Spin conditions in density-matrix bounds: disulfur monoxide (SSO) with S1–O at 2.5 Å, (6e, 6o)

The model geometry is Cs, with these bond lengths in Å: S1–O 1.47; S1–S2 1.90. Angle: S2–S1–O 118°. From there S1–O is set to 2.5 Å, the pieces moving rigidly. H is the Coulomb Hamiltonian of 6 electrons in the 6 natural orbitals of a CASSCF/def2-SVP solution, averaged equally over ³A′ and ¹A′, with 17 inner orbitals (14 a′, 3 a″) kept full. This finite model is defined by its integrals in double precision, and its lower bounds say nothing about the continuum.

Orbitals (Cs labels; main atomic weights):
1 (a′): σ(S1–S2); S2 3p 49%, S1 3p 46%
2 (a′): σ(S1–O); O 2p 55%, S1 3p 29%
3 (a″): mixed π; O 2p 52%, S2 3p 34%
4 (a″): π*(S1–O, S1–S2); O 2p 48%, S2 3p 33%
5 (a′): σ*(S1–O); O 2p 44%, S1 3p 40%
6 (a′): σ*(S1–S2); S2 3p 40%, S1 3p 38%

The determinant Φ with occupations |221100⟩ and unpaired spins up lies at −869.3782 hartree. E is H's lowest triplet eigenvalue, in millihartree (mEh) from there, and −E will be called the correlation energy. How much does each way of imposing the spin tighten the lower bound, and can the bounds order the triplet and the singlet of this H?

Energy bounds are rounded outwards (lower ones down, upper ones up). The gaps and percentages that follow come from the printed numbers.

⟨H⟩ is linear in the one- and two-electron density matrices (the moments), so its minimum under conditions that every state obeys is a lower bound, here certified in interval arithmetic. The minimizing moments are called the optimum. With annihilators a, occupations n = a†a and their total N, ⟨B†B⟩ ≥ 0 for any linear combination B of monomials aa (D), a†a† (Q) or a†a (G). For aaa (T1) or a†aa (T2), the three-electron terms cancel in ⟨B†B + BB†⟩ ≥ 0. T2′ is ⟨B†B + CC†⟩ ≥ 0, where C is of type a†aa and B adds single annihilators to it.

Full CI (93 ³A′ functions) gives a state Ψ with the leading weights |221100⟩ 0.588, |201120⟩ 0.186, |212010⟩ 0.116, |210210⟩ 0.091, |211110⟩ 0.011, |021102⟩ 0.0046 and occupations 1.984, 1.405, 1.025, 0.975, 0.595, 0.016. With such a weight, Φ may lie well above the Hartree–Fock determinant, which would make relative gaps look smaller. Ψ proves E ≤ −135.941 and is numerically exact, so a lower bound's gap to that is its own slack. The lowest singlet (¹A′, led by |222000⟩ 0.378, |220200⟩ 0.265) is at most −140.744, the lowest quintet (⁵A′, led by |211110⟩ 0.991, |011112⟩ 0.0077) is at most −116.8 and the lowest septet (⁷A′, led by |111111⟩ 1.00) is at most 395.0.

With only ⟨X(N − 6)⟩ = 0, for X = 1 or a†a, every spin is admitted, so the singlet caps the bound at −140.744. ⟨X(S_z − 1)⟩ = 0 admits every S ≥ 1. ⟨S²⟩ = 2 on spin-averaged moments admits mixtures, such as 2/3 singlet and 1/3 quintet (2/3×0 + 1/3×6 = 2). Those trial states give 2/3×(−140.744) + 1/3×(−116.8) ≈ −132.8, which is above E, so this mixture does no harm. One can also fix ⟨S²⟩ together with any S_z of the triplet. In the top component, S_z = 1, which is Ψ's and has 4 ↑ and 2 ↓ electrons, ⟨S₋S₊⟩ = 2 − 1×2 = 0, so ⟨XS₊⟩ = 0 as well.

Lower bounds on E, with gaps over the correlation energy:
imposed | moments | DQG | DQG+T1 | DQG+T1+T2′ | seconds | ⟨S²⟩ at DQG
no spin | 204 | −146.76 (8.0%) | −141.86 (4.4%) | −141.21 (3.9%) | 0.04/0.08/0.4 | 0.37
S², averaged | 204 | −145.06 (6.7%) | −136.431 (0.36%) | −136.105 (0.12%) | 0.04/0.08/0.4 | 2.00
S_z = 1 alone | 500 | −136.493 (0.41%) | −136.044 (0.076%) | −135.949 (0.0059%) | 0.2/0.3/1.8 | 2.00
S², S_z = 0 | 500 | −144.96 (6.6%) | −136.332 (0.29%) | −136.066 (0.092%) | 0.1/0.3/2.2 | 2.00
S², S_z = 1, S₊ | 500 | −136.483 (0.40%) | −136.040 (0.073%) | −135.948 (0.0051%) | 0.2/0.4/2.5 | 2.00

The top component closes 94% of the averaged DQG gap.

Even in the top component, the DQG optimum violates T1, for example on orbitals 1 [σ(S1–S2)], 2 [σ(S1–O)], 5 [σ*(S1–O)] and 6 [σ*(S1–S2)]. Take B₁ = a₆↑a₂↓a₁↓ and B₂ = a₆↓a₅↑a₁↓ (braces are anticommutators).
rounded mean of | Ψ | DQG
{B₁†, B₁} = n₁↓n₂↓n₆↑ + (1−n₁↓)(1−n₂↓)(1−n₆↑) = 1 − n₁↓ − n₂↓ − n₆↑ + n₁↓n₂↓ + n₁↓n₆↑ + n₂↓n₆↑ | 0.0001 | 0.0011
{B₂†, B₂} = n₁↓n₅↑n₆↓ + (1−n₁↓)(1−n₅↑)(1−n₆↓) | 0.0002 | 0.0001
{B₁†, B₂} = [n₁↓ + (1−n₁↓)]a†₂↓a†₆↑a₆↓a₅↑ = a†₂↓a†₆↑a₆↓a₅↑ | 0.0000 | −0.0043
In the last column the cross term's size exceeds the Cauchy–Schwarz limit √(0.0011×0.0001) = 0.0003. For B = B₁ + B₂, ⟨B†B + BB†⟩ = 0.0011 + 0.0001 − 2×0.0043 = −0.0074, against 0.0003 in Ψ. Alone, this 2×2 block gives E ≥ −136.369, closing 21% of the gap.

There too, the DQG optimum violates T2, for example on orbitals 1 [σ(S1–S2)], 2 [σ(S1–O)], 5 [σ*(S1–O)] and 6 [σ*(S1–S2)]. Take B₁ = a†₂↓a₆↓a₁↑ and B₂ = a†₅↑a₆↑a₁↑.
rounded mean of | Ψ | DQG
{B₁†, B₁} = n₁↑(1−n₂↓)n₆↓ + (1−n₁↑)n₂↓(1−n₆↓) = n₂↓ − n₁↑n₂↓ + n₁↑n₆↓ − n₂↓n₆↓ | 0.0002 | 0.0012
{B₂†, B₂} = n₁↑(1−n₅↑)n₆↑ + (1−n₁↑)n₅↑(1−n₆↑) | 0.0002 | 0.0001
{B₁†, B₂} = −[n₁↑ + (1−n₁↑)]a†₅↑a†₆↓a₆↑a₂↓ = −a†₅↑a†₆↓a₆↑a₂↓ | 0.0000 | 0.0043
In the last column the cross term's size exceeds the Cauchy–Schwarz limit √(0.0012×0.0001) = 0.0003. For B = B₁ − B₂, ⟨B†B + BB†⟩ = 0.0012 + 0.0001 − 2×0.0043 = −0.0073, against 0.0004 in Ψ. Alone, this 2×2 block gives E ≥ −136.369, closing 21% of the gap.

With averaged moments, the DQG optimum violates T1, for example on orbitals 2 [σ(S1–O)], 3 [mixed π] and 5 [σ*(S1–O)]. For B = a₅↑a₃↓a₂↑, {B†, B} = n₂↑n₃↓n₅↑ + (1−n₂↑)(1−n₃↓)(1−n₅↑) = 1 − n₂↑ − n₃↓ − n₅↑ + n₂↑n₃↓ + n₂↑n₅↑ + n₃↓n₅↑ has the mean 0.075 in the averaged Ψ, but −0.025 in that optimum.

The singlet is bounded with averaged moments and ⟨S²⟩ = 0. With the top component's bounds and the two trial energies, that encloses its height above the triplet.
conditions | singlet ≥ | at least | at most
DQG | −145.91 | −145.91 − (−135.941) = −9.969 | −140.744 − (−136.483) = −4.261
DQG+T1 | −141.802 | −141.802 − (−135.941) = −5.861 | −140.744 − (−136.040) = −4.704
DQG+T1+T2′ | −141.203 | −141.203 − (−135.941) = −5.262 | −140.744 − (−135.948) = −4.796
DQG proves that the singlet is the lower of the two in these orbitals, and the last rung pins the splitting to a width of 0.466, or 9.7% of the trial energies' difference.